A Delsarte–Yudin test of an eigenspace embedding of a Hadamard graph of order 16 as a ground state of 1/r on S¹⁵

N = 64 classical particles lie on the unit sphere in ℝ¹⁶, and r is the chord between two. The energy E sums 1/r over all 2016 pairs, and E₀ is its minimum. The candidate is the vertices of a Hadamard graph of order 16, which is distance-regular with intersection array {16, 15, 8, 1; 1, 8, 15, 16}, projected on the eigenspace −4 of its adjacency matrix and normalized.

Bounds are rounded outwards (lower ones down, upper ones up). Unlike other decimals, differences from a bound (also as percentages) use its printed value.

A vertex has 16, 30, 16, 1 others at graph distances 1, 2, 3, 4. The eigenvalue equation for the inner products t_i at distance i reads 16t₁ = −4, 1 + 15t₂ = −4t₁, 8t₁ + 8t₃ = −4t₂, 15t₂ + t₄ = −4t₃, so they are −1/4, 0, 1/4, −1. Their squares sum to 4 over all vertices, which confirms the dimension 64/4 = 16.

With t = x·y = 1 − r²/2, a pair has f(t) = 1/(2 − 2t)^(1/2). The zonal polynomials of S¹⁵ are P₁ = t, P₂ = (16t² − 1)/15, P₃ = (6t³ − t)/5, P₄ = (120t⁴ − 36t² + 1)/85, … Decimals are calculated from unrounded values, and then rounded.
t | partners n | f | P₂ | P₃ | P₄
−1 | 1 | 0.5 | 1 | −1 | 1
−1/4 | 16 | 0.6324555 | 0 | 1/32 | −5/544
0 | 30 | 0.7071068 | −1/15 | 0 | 1/85
1/4 | 16 | 0.8164966 | 0 | −1/32 | −5/544
So E/N = ½ Σ n f = 22.44822. The candidate's structure factors S_k = 1 + Σ n P_k are S₁ = 0, S₂ = 0, S₃ = 0, S₄ = 35/17, so it's a 3-design. Any configuration's S_k are sums of squares, and for h = Σ c_k P_k,
2E/N = 64c₀ − h(1) + Σ n (f − h) + Σ_(k≥1) c_k S_k.
A bound needs h ≤ f and c₁, c₂, … ≥ 0.

Interpolating f at its own −1, −1/4, −1/4, 0, 0, 1/4, 1/4 gives Newton coefficients 0.5, 0.1766074, 0.1018331, 0.08065802, 0.06855174, 0.07835789, 0.0926669, and h = 0.7260194 + 0.3983651 P₁ + 0.3143872 P₂ + 0.2571593 P₃ + 0.1851445 P₄ + 0.1125428 P₅ + 0.04251621 P₆. It proves E₀/N ≥ 22.2145, and misses the candidate by (c₄S₄ + c₆S₆)/2 ≈ 0.234.

In an ideal 3-design, the 63 partners would have Σt = −1, Σt² = 3, Σt³ = −1. Gauss quadrature puts them at the roots of 47t² + 15t − 2, that is at −0.4204, 0.1012, with weights 14.14, 48.86. Let h touch f nearby. The divided differences of f at −3/7, −3/7, 1/10, 1/10 are
order 0: 0.591608, 0.591608, 0.745356, 0.745356
order 1: 0.2070628, 0.2908746, 0.4140867
order 2: 0.1585629, 0.2331039
order 3: 0.1410234
Newton's products expand as
t + 3/7 = 3/7 + P₁
(t + 3/7)² = 193/784 + (6/7) P₁ + (15/16) P₂
(t + 3/7)²(t − 1/10) = 227/7840 + (389/1470) P₁ + (159/224) P₂ + (5/6) P₃
So h = 0.7234664 + 0.3802923 P₁ + 0.2487542 P₂ + 0.1175195 P₃. The slack f − h = (t + 3/7)²(t − 1/10)² f⁽⁴⁾(ξ)/24 is nonnegative, like every derivative of f. Hence E₀/N ≥ (64c₀ − h(1))/2 ≈ (64 × 0.7234664 − 1.470032)/2, and
22.4159 ≤ E₀/N ≤ 22.4483.

These bounds differ by 0.0324, which is 7.5% of the 0.430 saved over random positions. Of the slack, 39.6% comes from t = −1, 9.7% from t = −1/4, 10.4% from t = 0 and 40.3% from t = 1/4. The candidate is not a ground state: numerical descent reaches a verified E/N ≤ 22.4241, which is below the candidate's E/N by 0.0241, or 74% of the gap. So 22.4159 ≤ E₀/N ≤ 22.4241.

Lower degrees give 22.09 (degree 1, contacts at −0.016) and 22.32 (degree 2, contacts at −1, 0.032).